Driven two-photon Jaynes–Cummings model: which of two sectors lies lower

A doublet (σz = ±1, σ₊ = σ₋† = |↑⟩⟨↓|) couples to an untruncated oscillator a. In units of a's quantum,
H = a†a + 1.5σz + 0.25(a²σ₊ + a†²σ₋) + 1.5(σ₊ + σ₋).
E₁ is the lowest energy among the states that H connects to |0,↓⟩ (no quanta), and E₂ the same for |1,↓⟩. Enclose E₂ − E₁.

Bounds are rounded outwards (lower ones down, upper ones up), and pivots are rounded down. Gaps come from the printed numbers.

First sector. a²σ₊ annihilates |0,↓⟩, and σ₊ and a†²σ₋ alternately generate |0,↓⟩, |0,↑⟩, |2,↓⟩, |2,↑⟩, |4,↓⟩, …. In this chain d(n) = ⟨n|H|n⟩ and β(n) = ⟨n−1|H|n⟩², counting sites from 0.
|2j,↓⟩: d(2j) = 2j − 1.5, β(2j) = 0.0625(2j)(2j−1).
|2j,↑⟩: d(2j+1) = 2j + 1.5, β(2j+1) = 2.25.
Thus d = −1.5, 1.5, 0.5, 3.5, 2.5, 5.5, 4.5, 7.5, … and β = 0, 2.25, 0.125, 2.25, 0.75, 2.25, 1.875, 2.25, ….

Second sector. a²σ₊ annihilates |1,↓⟩, and σ₊ and a†²σ₋ alternately generate |1,↓⟩, |1,↑⟩, |3,↓⟩, |3,↑⟩, |5,↓⟩, ….
|2j+1,↓⟩: d(2j) = (2j+1) − 1.5 = 2j − 0.5, β(2j) = 0.0625(2j+1)(2j).
|2j+1,↑⟩: d(2j+1) = (2j+1) + 1.5 = 2j + 2.5, β(2j+1) = 2.25.
Thus d = −0.5, 2.5, 1.5, 4.5, 3.5, 6.5, 5.5, 8.5, … and β = 0, 2.25, 0.375, 2.25, 1.25, 2.25, 2.625, 2.25, ….

In the first sector, ψ = (50, −21, 3, −1) has Σψ² = 2951 and Σdψ² = −3750 + 661.5 + 4.5 + 3.5 = −3080.5, and the links subtract 2(1050√2.25 + 63√0.125 + 3√2.25) ≥ 3203.5, so ⟨H⟩ ≤ (−3080.5 − 3203.5)/2951 ≤ −2.129. For any weight q > 0, a link can lower the energy by at most qψ(n)² + (β/q)ψ(n−1)², by a completed square. So H ≥ diag R, with R(n) = d(n) − q(n) − β(n+1)/q(n+1) and q(0) = 0. In the second sector, q(2j) = 0.625(2j+1) and q(2j+1) = 5 give, for n ≥ 1,
R(2j) = 2j − 0.5 − 0.625(2j+1) − 0.45 = 0.75j − 1.575,
R(2j+1) = 2j + 2.5 − 5 − 0.1(2j+2) = 1.8j − 2.7.
Beyond site 3, R(n) ≥ R(4) = −0.075 ≥ x = −1.148, so there the pivots of H − x, eliminated inwards by p(n) = d(n) − x − β(n+1)/p(n+1), are at least q(n). From q(4) = 3.125, rounding down:
p(3): 5.648 − 1.25/3.125 → 5.248
p(2): 2.648 − 2.25/5.248 → 2.219
p(1): 3.648 − 0.375/2.219 → 3.479
p(0): 0.648 − 2.25/3.479 → 0.001
All are positive, so E₂ ≥ −1.148 > −2.129 ≥ E₁.

Conversely, for E₂, ψ = (50, −22, 6, −2) has Σψ² = 3024 and Σdψ² = −1250 + 1210 + 54 + 18 = 32, and the links subtract 2(1100√2.25 + 132√0.375 + 12√2.25) ≥ 3497.6, so ⟨H⟩ ≤ (32 − 3497.6)/3024 ≤ −1.146. For E₁, q(2j) = 0.625(2j) and q(2j+1) = 5 give
R(2j) = 2j − 1.5 − 0.625(2j) − 0.45 = 0.75j − 1.95,
R(2j+1) = 2j + 1.5 − 5 − 0.1(2j+1) = 1.8j − 3.6.
Beyond site 3, R(n) ≥ R(4) = −0.45 ≥ x = −2.131, and from q(4) = 2.5:
p(3): 5.631 − 0.75/2.5 → 5.331
p(2): 2.631 − 2.25/5.331 → 2.208
p(1): 3.631 − 0.125/2.208 → 3.574
p(0): 0.631 − 2.25/3.574 → 0.001
Hence 0.981 ≤ E₂ − E₁ ≤ −1.146 + 2.131 = 0.985.

With more digits, and the two gaps' sum relative to the splitting of about 0.983:
last site kept | E₁ | E₂ | both gaps/splitting | decided | time
1 | [−2.137, −2.121] | [−1.152, −1.121] | 0.048 | yes | 6 ms
2 | [−2.1299, −2.1283] | [−1.1472, −1.1427] | 0.0062 | yes | 5 ms
3 | [−2.129709, −2.129622] | [−1.14695, −1.14659] | 4.5e-4 | yes | 6 ms
4 | [−2.1296726, −2.1296675] | [−1.146849, −1.146822] | 3.3e-5 | yes | 5 ms
So 0.982818 ≤ E₂ − E₁ ≤ 0.982851 from the last row, against 1 without the coupling. The last row's upper states have ⟨a†a⟩ ≈ 0.00819 and ⟨σz⟩ ≈ −0.701, against ⟨a†a⟩ ≈ 1.03 and ⟨σz⟩ ≈ −0.689 (uncertified).

With the couplings scaled by λ:
λ | E₂ − E₁
0.25 | [0.999, 1.000]
0.5 | [0.998, 0.999]
0.75 | [0.993, 0.994]
1 | [0.982, 0.983]
1.25 | [0.966, 0.967]
1.5 | [0.944, 0.945]
2 | [0.882, 0.883]